Lattice gas on the trellis lattice, with V₁, V₂, V₂′ and W

The infinite trellis lattice has sites (0,0), (0,1), repeated with periods (2,0) and (1,2), with metric R² = x² + 3y². Each site has an occupation n = 0 or 1, and H = Σ V nᵢnⱼ + Σ W nᵢnⱼnₖ, counting each pair once, with couplings labelled by symmetry class. W acts on every image of the equilateral triangle (1,−1), (0,0), (2,0) (1 per site).

class | R² | example | pairs per site
1 | 3 | (0,0) to (0,1) | 1/2
2 | 4 | (1,−1) to (0,0) | 1
2′ | 4 | (0,0) to (2,0) | 1

Bound the least energy per site E₀ at each density θ from 0 to 1, for (V₁, V₂, V₂′, W) = (8, 2, 6, 3), (12, 10, 5, −2), (4, 4, 1, −2), (5, 2, 4, −1) and (−12, 12, 7, 1).

With spatial averages θ = ⟨n⟩, P = ⟨nᵢnⱼ⟩ and T = ⟨nᵢnⱼnₖ⟩, the energy per site is E = (1/2)V₁P₁ + V₂P₂ + V₂′P₂′ + WT. An inequality that holds in every state of a small cluster can be averaged over all the cluster's symmetry images. That makes it a linear constraint on these moments in any configuration, periodic or not. Below, a, b, c, … are the values on a cluster's sites, in order, and brackets give the classes of their pairs. Coexisting domains of two structures attain the chord between their points (θ, E). Kanamori's method proves a chord to be E₀ by writing E minus the chord as a sum of nonnegative terms.

For (8, 2, 6, 3), E = 4P₁ + 2P₂ + 6P₂′ + 3T. A search of periodic cells suggests these structures, with moments (θ, P₁, P₂, P₂′, T):
I: the empty lattice; (0, 0, 0, 0, 0); E = 0
II: particles only where 2x − y ≡ 0, 1 mod 6 (6-site cell); (1/3, 0, 0, 0, 0); E = 0
III: particles only where 2x − y ≡ 0, 3 mod 8 (4-site cell); (1/2, 0, 1/4, 0, 0); E = 1/2
IV: vacancies only where 2x − y ≡ 0, 1 mod 6 (6-site cell); (2/3, 1/3, 1/3, 1/3, 0); E = 4
V: the full lattice; (1, 1, 1, 1, 1); E = 15

Chord I–II is exact, as E = 4P₁ + 2P₂ + 6P₂′ + 3T ≥ 0.
On the equilateral triangle a (1,−1), b (0,0), c (2,0) [ab, ac in class 2; bc in 2′; abc in T], L₁ = ⟨(1−a)(1−b)(1−c)⟩ = 1 − 3θ + 2P₂ + P₂′ − T ≥ 0.
Chord II–III is exact, as E − (3θ − 1) = L₁ + 4P₁ + 5P₂′ + 4T ≥ 0.
On (0,0), (0,1) [in class 1], L₂ = ⟨(1−a)(1−b)⟩ = 1 − 2θ + P₁ ≥ 0.
On the equilateral triangle a (1,−1), b (0,0), c (2,0) [ab, ac in class 2; abc in T], L₃ = ⟨a(1−b)(1−c)⟩ = θ − 2P₂ + T ≥ 0.
Chord III–IV is exact, as E − (21θ − 10) = 6L₁ + 4L₂ + 5L₃ + 4T ≥ 0.
On (1,−1), (0,0) [in class 2], L₄ = ⟨(1−a)(1−b)⟩ = 1 − 2θ + P₂ ≥ 0.
Chord IV–V is exact, as E − (33θ − 18) = 6L₁ + 4L₂ + 9L₃ + 8L₄ ≥ 0.

So at chemical potential μ the ground state has θ = 1/3 for 0 < μ < 3, θ = 1/2 for 3 < μ < 21 and θ = 2/3 for 21 < μ < 33. A linear program at fixed θ also bounds E₀, starting from the range that the one-site moment leaves each term alone (Fréchet's inequalities). The table gives its bound at the θ of II, III and IV as larger clusters are admitted, and the worst gap there, relative to the 23/8 by which III beats a random arrangement with the same θ, which has E = 27/8.

θ | 1/3 | 1/2 | 2/3 | gap
each term alone (Fréchet) | 0 | 0 | 4 | 17%
plus L on ≤ 3 sites | 0 | 1/2 | 4 | 0

For (12, 10, 5, −2), E = 6P₁ + 10P₂ + 5P₂′ − 2T. The candidates are:
I: θ = 0, E = 0
II: θ = 1/3, E = 0
VI: particles only where y ≡ 1 mod 2 (2-site cell); (1/2, 0, 0, 1/2, 0); E = 5/2
IV: θ = 2/3, E = 7
V: θ = 1, E = 19

On the sites of L₃, ⟨ab(1−c) + ac(1−b)⟩ = 2P₂ − 2T, so L₅ = P₂ − T ≥ 0.
Chord I–II is exact, as E = 2L₅ + 6P₁ + 8P₂ + 5P₂′ ≥ 0.
Chord II–VI is exact, as E − (15θ − 5) = 5L₁ + 6P₁ + 3T ≥ 0.
Chord VI–IV is exact, as E − (27θ − 11) = 5L₁ + 6L₂ + 3T ≥ 0.
Chord IV–V is exact, as E − (36θ − 17) = 5L₁ + 6L₂ + 3L₃ + 6L₄ ≥ 0.
So θ = 1/3 for 0 < μ < 15, θ = 1/2 for 15 < μ < 27 and θ = 2/3 for 27 < μ < 36. At θ = 1/2 the linear program's bound, with Fréchet's inequalities always kept, drops from 5/2 to 0 without L₁. No other single L matters there.

For (4, 4, 1, −2), E = 2P₁ + 4P₂ + P₂′ − 2T. The candidates are:
I: θ = 0, E = 0
II: θ = 1/3, E = 0
VI: θ = 1/2, E = 1/2
V: θ = 1, E = 5

Chord I–II is exact, as E = 2L₅ + 2P₁ + 2P₂ + P₂′ ≥ 0.
Chord II–VI is exact, as E − (3θ − 1) = L₁ + L₅ + 2P₁ + P₂ ≥ 0.
Chord VI–V is exact, as E − (9θ − 4) = L₁ + 2L₂ + L₄ + L₅ ≥ 0.
So θ = 1/3 for 0 < μ < 3 and θ = 1/2 for 3 < μ < 9. At θ = 1/2 the linear program's bound drops from 1/2 to 0 without L₁. No other single L matters there.

For (5, 2, 4, −1), E = (5/2)P₁ + 2P₂ + 4P₂′ − T. The candidates are:
I: θ = 0, E = 0
II: θ = 1/3, E = 0
III: θ = 1/2, E = 1/2
V: θ = 1, E = 15/2

Chord I–II is exact, as E = L₅ + (5/2)P₁ + P₂ + 4P₂′ ≥ 0.
Chord II–III is exact, as E − (3θ − 1) = L₁ + (5/2)P₁ + 3P₂′ ≥ 0.
Chord III–V is exact, as E − (14θ − 13/2) = 4L₁ + (5/2)L₂ + 3L₃ ≥ 0.
So θ = 1/3 for 0 < μ < 3 and θ = 1/2 for 3 < μ < 14. At θ = 1/2 the linear program's bound drops from 1/2 to 0 without L₁. No other single L matters there.

For (−12, 12, 7, 1), E = −6P₁ + 12P₂ + 7P₂′ + T. The candidates are:
I: θ = 0, E = 0
VII: particles only where x ≡ 0 mod 3 (6-site cell); (1/3, 1/3, 0, 0, 0); E = −2
VIII: particles only where 2x − y ≡ 0, 7 mod 8 (4-site cell); (1/2, 1/2, 1/4, 0, 0); E = 0
IX: vacancies only where x ≡ 0 mod 3 (6-site cell); (2/3, 2/3, 1/3, 1/3, 0); E = 7/3
V: θ = 1, E = 14

On the sites of L₂, L₆ = ⟨b(1−a)⟩ = θ − P₁ ≥ 0.
Chord I–VII is exact, as E + 6θ = 6L₆ + 12P₂ + 7P₂′ + T ≥ 0.
Chord VII–VIII is exact, as E − (12θ − 6) = 6L₁ + 6L₆ + P₂′ + 7T ≥ 0.
Chord VIII–IX is exact, as E − (14θ − 7) = 7L₁ + L₃ + 6L₆ + 7T ≥ 0.
Chord IX–V is exact, as E − (35θ − 21) = 7L₁ + 8L₃ + 14L₄ + 6L₆ ≥ 0.
So θ = 1/3 for −6 < μ < 12, θ = 1/2 for 12 < μ < 14 and θ = 2/3 for 14 < μ < 35.

The searches whose results were kept took 0.02 s, with candidate clusters and inequalities already listed.